Casimir inequalities for a spin-(½, ½, 2) Heisenberg strip with three sites, two triangles and one pendant spin per cell

Each cell n ∈ ℤ has spins aₙ, bₙ and cₙ of lengths ½, ½ and 2 (ħ = 1), and

H = Σₙ [aₙ·bₙ + aₙ·aₙ₊₁ + aₙ·bₙ₊₁ + bₙ·aₙ₊₁ + bₙ·cₙ].

Bound the ground-state energy per cell, e, in exact rationals by adding angular momenta.

Bounds and percentage ranges are rounded outwards (lower ends down, upper ends up), but a fraction's decimal after ≈ is rounded to the nearest. The gap and percentages come from the printed bounds.

Averaged over n, let x = ⟨aₙ·bₙ⟩, y = ⟨aₙ·aₙ₊₁⟩, z = ⟨aₙ·bₙ₊₁ + bₙ·aₙ₊₁⟩/2 and u = ⟨bₙ·cₙ⟩, so that e = x + y + 2z + u. A block here is two groups of spins, with one coupling inside each and one between them. The pairs in a group of total length A add up to [A(A + 1) − Σs(s + 1)]/2, and groups of lengths A ≥ B have a scalar product in [−B(A + 1), AB]. A block's lowest level, averaged over its images under the lattice's symmetries, is a linear inequality on the means, and a linear program combines these.

Single bonds give x ≥ −3/4, y ≥ −3/4, z ≥ −3/4 and u ≥ −3/2, so e ≥ −3/4 − 3/4 − 3/2 − 3/2 = −9/2 = −4.5.

Blocks of three spins:
- (a₁ + b₁ + a₂)² ≥ 3/4 (spin ½ or more) puts its three pairs' sum at or above (3/4 − 3×3/4)/2, so x + y + z ≥ −3/4 (the last optimum had −9/4).
- b₁·(c₁ + a₂) ≥ −½×(5/2 + 1), so z + u ≥ −7/4 (was −9/4).
Then e = (x + y + z) + (z + u) ≥ −3/4 − 7/4 = −5/2 = −2.5. An optimal point is x = 0, y = −1/2, z = −1/4, u = −3/2. Such blocks of four, five or six gain nothing in x, y, z and u alone.

Bring in the uncoupled p = ⟨aₙ·cₙ₊₁ + cₙ·aₙ₊₁⟩/2, q = ⟨aₙ·cₙ⟩ and r = ⟨aₙ·aₙ₊₂⟩, which must cancel in the end:
- With a₁ + a₂ + c₂ + a₃ of length ½, 3/2, 5/2 or 7/2, 7 b₂·(a₁ + a₂ + c₂ + a₃) + a₁·a₂ + a₁·c₂ + a₁·a₃ + a₂·c₂ + a₂·a₃ + c₂·a₃ is at least −21/4 − 15/4 = −9, −35/4 − 9/4 = −11, −49/4 + 1/4 = −12 or −63/4 + 15/4 = −12, so 7x + 2y + 14z + 7u + 2p + q + r ≥ −12.
- a₂·(a₁ + a₃) ≥ −½×(1 + 1), so y ≥ −1/2.
- With a₁ + a₂ + a₃ of length ½ or 3/2, −3 c₂·(a₁ + a₂ + a₃) + 4 (a₁·a₂ + a₁·a₃ + a₂·a₃) is at least −3 − 3 = −6 or −9 + 3 = −6, so 8y − 6p − 3q + 4r ≥ −6.
- a₁·a₃ ≤ ½×½, so r ≤ 1/4.
Then e = (1/7)(7x + 2y + 14z + 7u + 2p + q + r) + (1/3)y + (1/21)(8y − 6p − 3q + 4r) − (1/3)r ≥ −12/7 − 1/6 − 2/7 − 1/12 = −9/4 = −2.25. An optimal point is x = 1/12, y = −1/2, z = −1/4, u = −4/3, p = 3/4, q = −1/2, r = 1/4.

All two-group blocks of up to six among nine consecutive spins (ordered a₁, b₁, c₁, a₂, …), with 18 unknowns, stay at −9/4. The uncoupled p, q and r were picked with hindsight, by trying subsets of the means in this program's certificate.

From above, take products of blocks in which two groups at full length are coupled to their least total spin. The projection theorem gives the moments, and a bond between blocks has their product. Periods of 1, 2 and 3 cells were searched.
- Single spins, repeated every cell: point a₁, c₁ up and b₁ down. Then x = −1/4, y = 1/4, z = −1/4 and u = −1, so e ≤ −3/2 = −1.5.
- Pairs, repeated every two cells: couple c₁ with b₁ to total spin 3/2, pointing down, so that ⟨b₁·c₁⟩ = −3/2, ⟨cᶻ₁⟩ = −9/5 and ⟨bᶻ₁⟩ = 3/10; likewise c₂ with b₂, pointing up; point a₁ up and a₂ down. Then x = 3/20, y = −1/4, z = −3/20 and u = −3/2, so e ≤ −19/10 = −1.9.
- Up to five spins, repeated every two cells: couple c₁ + a₂ (spin 5/2) with b₁ to total spin 2, pointing down, so that ⟨b₁·c₁⟩ = −7/5, ⟨b₁·a₂⟩ = −7/20, ⟨cᶻ₁⟩ = −28/15, ⟨aᶻ₂⟩ = −7/15 and ⟨bᶻ₁⟩ = 1/3; likewise c₂ + a₃ with b₂, pointing up. Then x = 7/45, y = −49/225, z = (−2×7/20 − 2×7/45)/4 = −91/360 and u = −7/5, so e ≤ −1771/900 ≈ −1.9678.

Numerically, locally translation-invariant density matrices on 8 spins certify e ≥ −2.190 (0.4 s for the best cluster tried), and a matrix-product state of bond dimension 32 certifies e ≤ −2.127 (4 s). The gap between the rational bounds −9/4 and −1771/900 is 0.282, about 13% of |e| ≈ 2.127. By the numerical bounds, the rational lower bound's own error is 21 to 44% of that gap.

The matrix-product state has x = 0.122, y = −0.365, z = −0.228, u = −1.428, p = 0.768, q = −0.549 and r = 0.202 (uncertified). Its excess over −9/4, which includes its own error, is the sum of each inequality's slack times its multiplier:

inequality | slack | multiplier | product
7x + 2y + 14z + 7u + 2p + q + r ≥ −12 | 0.125 | 1/7 | 0.018
y ≥ −1/2 | 0.135 | 1/3 | 0.045
8y − 6p − 3q + 4r ≥ −6 | 0.927 | 1/21 | 0.044
r ≤ 1/4 | 0.048 | 1/3 | 0.016

These products, from the rounded means, add up to 0.123.

With coupling J on the u bonds, e = x + y + 2z + Ju. Keep to coupled pairs. Other blocks then matter too:
- b₂·(a₁ + a₃) ≥ −½×(1 + 1), so z ≥ −1/2.
- b₂·(a₁ + c₂ + a₃) ≥ −½×(3 + 1), so 2z + u ≥ −2.

J | optimal x, y, z, u | e ≥
0 to 1/2 | 0, −1/4, −1/2, −1 | −5/4 − J
1/2 to 4 | 0, −1/2, −1/4, −3/2 | −1 − (3/2)J